Building the Kantorovich potential of three electrons on 10 sites of a face-centred cubic lattice

A finite lattice model has three electrons, at most one per site. With coordinates in units of 1/√2, the sites are A (1,1,0), B (0,2,0), C (0,1,1), D (1,2,1), E (0,3,1), F (0,0,2), G (1,1,2), H (0,2,2), J (2,2,2), K (1,2,3). The Coulomb pair energy 60/r is rounded to w = 60, 42, 35, 30, 27 at squared distances r² = 1, 2, 3, 4, 5. The mean occupations are ρ = A 0.2, B 0.2, C 0.4, D 0.6, E 0.2, F 0.1, G 0.4, H 0.5, J 0.2, K 0.2. A plan is a mixture of configurations (lists of occupied sites) with these means, and V is the least mean repulsion of any plan. No quantum state with these occupations has less.

The pair energies are
   B  C  D  E  F  G  H  J  K
A 60 60 60 35 35 42 35 35 27
B    60 60 60 30 35 42 30 27
C       60 42 60 60 60 35 35
D          60 35 60 60 60 42
E             27 35 60 35 35
F                60 42 30 35
G                   60 60 60
H                      42 60
J                         60

Given any potential u on the sites, call a configuration's repulsion minus its sum of u its net energy. If c is the lowest of the 120 net energies, averaging gives V ≥ c + Σ u_i ρ_i. Start from u = 0. The lowest configuration is BFJ, so V ≥ c = 30 + 30 + 30 = 90.

If every lowest configuration has at most k electrons in a set S, but ρ(S) > k, raising u on S by δ gains δ(ρ(S) − k), until a fuller configuration ties. Each step scans many sets for an S with a large gain. It lists the configurations that are lowest, then one that ties with them soonest and its present net energy.
1. S = CDGH has ρ = 1.9 but gets none from BFJ. AEG has 1 there, at 112, so δ = 22. Now u = (0, 0, 22, 22, 0, 0, 22, 22, 0, 0), c = 90, V ≥ 131.8.
2. S = CDGH has ρ = 1.9 but gets at most 1 from AEG, AFH, AHJ, BFJ, CEJ, CEK, DFK. AGH has 2 there, at 137 − 22 − 22 = 93, so δ = 3. Now u = (0, 0, 25, 25, 0, 0, 25, 25, 0, 0), c = 87, V ≥ 134.5.
3. S = DGJ has ρ = 1.2 but gets at most 1 from AEG, AFH, AGH, AHJ, BGH, CDK, CEG, CEJ, CEK, CHJ, DFH, DFK. BGJ has 2 there, at 125 − 25 = 100, so δ = 13. Now u = (0, 0, 25, 38, 0, 0, 38, 25, 13, 0), c = 74, V ≥ 137.1.
4. S = ABCDEH has ρ = 2.1 but gets at most 2 from AEG, AGH, AHJ, BGH, BGJ, CDK, CEG, CEJ, CHJ, DFH, DFJ, DFK. ADH has 3 there, at 155 − 38 − 25 = 92, so δ = 18. Now u = (18, 18, 43, 56, 18, 0, 38, 43, 13, 0), c = 38, V ≥ 138.9.
5. S = DGJ has ρ = 1.2 but gets 1 from ADH, AEG, AGH, AHJ, BGH, CDH, CDK, CEG, CEJ, CHJ, DFH. BDG has 2 there, at 155 − 18 − 56 − 38 = 43, so δ = 5. Now u = (18, 18, 43, 61, 18, 0, 43, 43, 18, 0), c = 33, V ≥ 139.9.

The lowest configurations can now be mixed into ρ, and such a plan attains the bound:
probability | configuration | repulsion | sum of u
0.2 | CDK | 60 + 35 + 42 = 137 | 104
0.1 | AEG | 35 + 42 + 35 = 112 | 79
0.1 | AHJ | 35 + 35 + 42 = 112 | 79
0.1 | BDG | 60 + 35 + 60 = 155 | 122
0.1 | BGH | 35 + 42 + 60 = 137 | 104
0.1 | CDH | 60 + 60 + 60 = 180 | 147
0.1 | CHJ | 60 + 35 + 42 = 137 | 104
0.1 | DEG | 60 + 60 + 35 = 155 | 122
0.1 | DFH | 35 + 60 + 42 = 137 | 104
Hence V = 0.2·137 + 0.1·112 + 0.1·112 + 0.1·155 + 0.1·137 + 0.1·180 + 0.1·137 + 0.1·155 + 0.1·137 = 139.9, which is 63.66 below the mean field, Σ_{i<j} w_ij ρ_i ρ_j = 203.56. Relative to that 63.66, the gap was 78% initially, 13% after step 1, 4.4% after step 3 and 1.6% after step 4.

Since c doesn't depend on ρ, the same u is a tangent bound for every other density:
charge moved | tangent bound | exact | an optimal plan
0.1 from B to E | 139.9 + 0.1·0 = 139.9 | 139.9 | 0.2 CDK + 0.2 DEG + 0.1 AEG + 0.1 AHJ + 0.1 BGH + 0.1 CDH + 0.1 CHJ + 0.1 DFH
0.1 from E to C | 139.9 + 0.1·25 = 142.4 | 142.4 | 0.2 CDK + 0.1 AEG + 0.1 AHJ + 0.1 BDG + 0.1 BGH + 0.1 CDG + 0.1 CDH + 0.1 CHJ + 0.1 DFH
0.4 from D to G | 139.9 − 0.4·18 = 132.7 | 138.8 | 0.2 AGH + 0.2 BGH + 0.2 CEG + 0.1 CDK + 0.1 CGJ + 0.1 DFK + 0.1 GHJ
0.4 from G to F | 139.9 − 0.4·43 = 122.7 | 127.8 | 0.2 CDK + 0.2 CEJ + 0.2 DFH + 0.1 ADH + 0.1 AFH + 0.1 BDF + 0.1 BFH